Classical spins with off-diagonal terms on the kagome lattice, with J₁, Γ₁ and J₂

The infinite kagome lattice consists of the integer points (x, y) with x and y not both even, with metric R² = x² + xy + y². Each site has a classical unit vector S in three dimensions, and each pair of class 1 has the energy J₁ S·S′ − Γ₁ n_αn_β(S_αS′_β + S_βS′_α) and each pair of class 2 has the energy J₂ S·S′. For the separation (x, y) from S to S′, n is the shortest integer vector along (x + y, −x, −y), and α, β are the axes on which n is not zero.

class | R² | example | pairs per site
1 | 1 | (1,0) to (0,1) | 2
2 | 3 | (−1,0) to (0,1) | 2

Bound the ground-state energy per site, E₀, for (J₁, Γ₁, J₂) = (−5, 1, 2), (1, 2, 1), (5, 5, −1) and (−4, −5, −2).

Decimal bounds are rounded outwards (lower ones down, upper ones up). Gaps come from the printed bounds.

The Luttinger–Tisza method relaxes |S| = 1 on every site to ⟨|S|²⟩ = 1 on average. The energy is then a quadratic form in Fourier modes, so E₀ ≥ min λ(k), where λ is the lowest eigenvalue of Λ = ½ Σ M e^(ik·r), summed over the separations r from one sublattice to another, with M the matrix of a bond S·MS′. Here k·r = ux + vy, and the sublattices are those of (0,1), (1,0) and (1,1). The nonzero upper entries are
Λ(1x,2x) = Λ(1y,2y) = Λ(1z,2z) = J₁ cos(u−v) + J₂ cos(u+v)
Λ(1x,3x) = Λ(1y,3y) = Λ(1z,3z) = J₁ cos u + J₂ cos(u−2v)
Λ(1x,3y) = Λ(1y,3x) = Γ₁ cos u
Λ(1y,2z) = Λ(1z,2y) = Γ₁ cos(u−v)
Λ(2x,3x) = Λ(2y,3y) = Λ(2z,3z) = J₁ cos v + J₂ cos(2u−v)
Λ(2x,3z) = Λ(2z,3x) = Γ₁ cos v

Symmetric points of the zone, with some exact eigenvalues, are:
k₁ = (0°, 0°): −J₁ − Γ₁ − J₂ (×3), and six more
k₂ = (90°, 0°): J₁ − Γ₁ − J₂, J₂ − J₁ − Γ₁, J₁ − J₂, 0 (×3), J₂ − J₁, J₁ + Γ₁ − J₂, Γ₁ + J₂ − J₁
k₃ = (−60°, 60°): (J₁ + Γ₁ − 2J₂)/2 (×3), and six more

For (−5, 1, 2), the largest singular value of M is 6 in class 1 and 2 in class 2, so term by term E₀ ≥ −2·6 − 2·2 = −16.
In floating point, λ = −6.7202, −8, −5.3374 at the symmetric points. The least found is −8, at k₂. A grid of N steps along each reciprocal period misses at most B(2π/N)²/8, where B sums bounds on Λ's second derivatives in those phases. With B = 8, the grids N = 8, 64, 8192 (refined only where needed, in interval arithmetic) each have the least λ = −8, and so prove E₀ ≥ −8.62, −8.0097, −8.0001, in 0.3 s. The eigenvector at (90°, 0°) would need |S|² = (0, 3/2, 3/2) on the sublattices.
Noncoplanar spins, optimized in the 12-site cell with periods (4,0), (0,4) (directions not listed), have energies per site, coupling by coupling, of (−4.96889, −0.58290, −1.98755) and E ≤ −7.5393. So −8.0001 ≤ E₀ ≤ −7.5393. Relative to the size of the upper bound, the gaps were 112% (terms) and 6.1% (Luttinger–Tisza).

For (1, 2, 1), the largest singular value of M is 3 in class 1 and 1 in class 2, so term by term E₀ ≥ −2·3 − 2·1 = −8.
Here λ = −4, −2, −2.2808 at the symmetric points. The least found is −4, at k₁. With B = 4, the grids N = 8, 64, 8192 each have the least λ = −4, and so prove E₀ ≥ −4.31, −4.0049, −4.0001.
Coplanar spins with periods (2,0), (0,2), pointing along [−1,1,0] at (1,0); [1,0,−1] at (0,1); [0,−1,1] at (1,1), have energies (−1, −2, −1) and E = −4. So −4.0001 ≤ E₀ ≤ −4. The gaps were 100% (terms) and 0.0025% (Luttinger–Tisza, all from the grid and rounding).

For (5, 5, −1), the largest singular value of M is 10 in class 1 and 1 in class 2, so term by term E₀ ≥ −2·10 − 2·1 = −22.
Here λ = −9, −11, −10.4749 at the symmetric points. The least found is −11, at k₂. With B = 11, the grids N = 8, 64, 8192 each have the least λ = −11, and so prove E₀ ≥ −11.85, −11.014, −11.0001, in 0.2 s. The eigenvector at (90°, 0°) would need |S|² = (0, 3/2, 3/2) on the sublattices.
Noncoplanar spins, optimized in the 12-site cell with periods (4,0), (0,4) (directions not listed), have energies (−4.92596, −4.66493, −0.98519) and E ≤ −10.5760. So −11.0001 ≤ E₀ ≤ −10.5760. The gaps were 108% (terms) and 4.0% (Luttinger–Tisza).

For (−4, −5, −2), the largest singular value of M is 9 in class 1 and 2 in class 2, so term by term E₀ ≥ −2·9 − 2·2 = −22.
Here λ = −19, −7, −5/2 at the symmetric points. The least found is −19, at k₁. With B = 11, the grids N = 8, 64, 8192 each have the least λ = −19, and so prove E₀ ≥ −19.85, −19.014, −19.0001.
Noncoplanar spins with periods (2,0), (0,2), pointing along [3,3,4] at (1,0); [3,4,3] at (0,1); [4,3,3] at (1,1), have energies (−132/17, −125/17, −66/17) and E = −19. So −19.0001 ≤ E₀ ≤ −19. The gaps were 16% (terms) and 0.00053% (Luttinger–Tisza, all from the grid and rounding).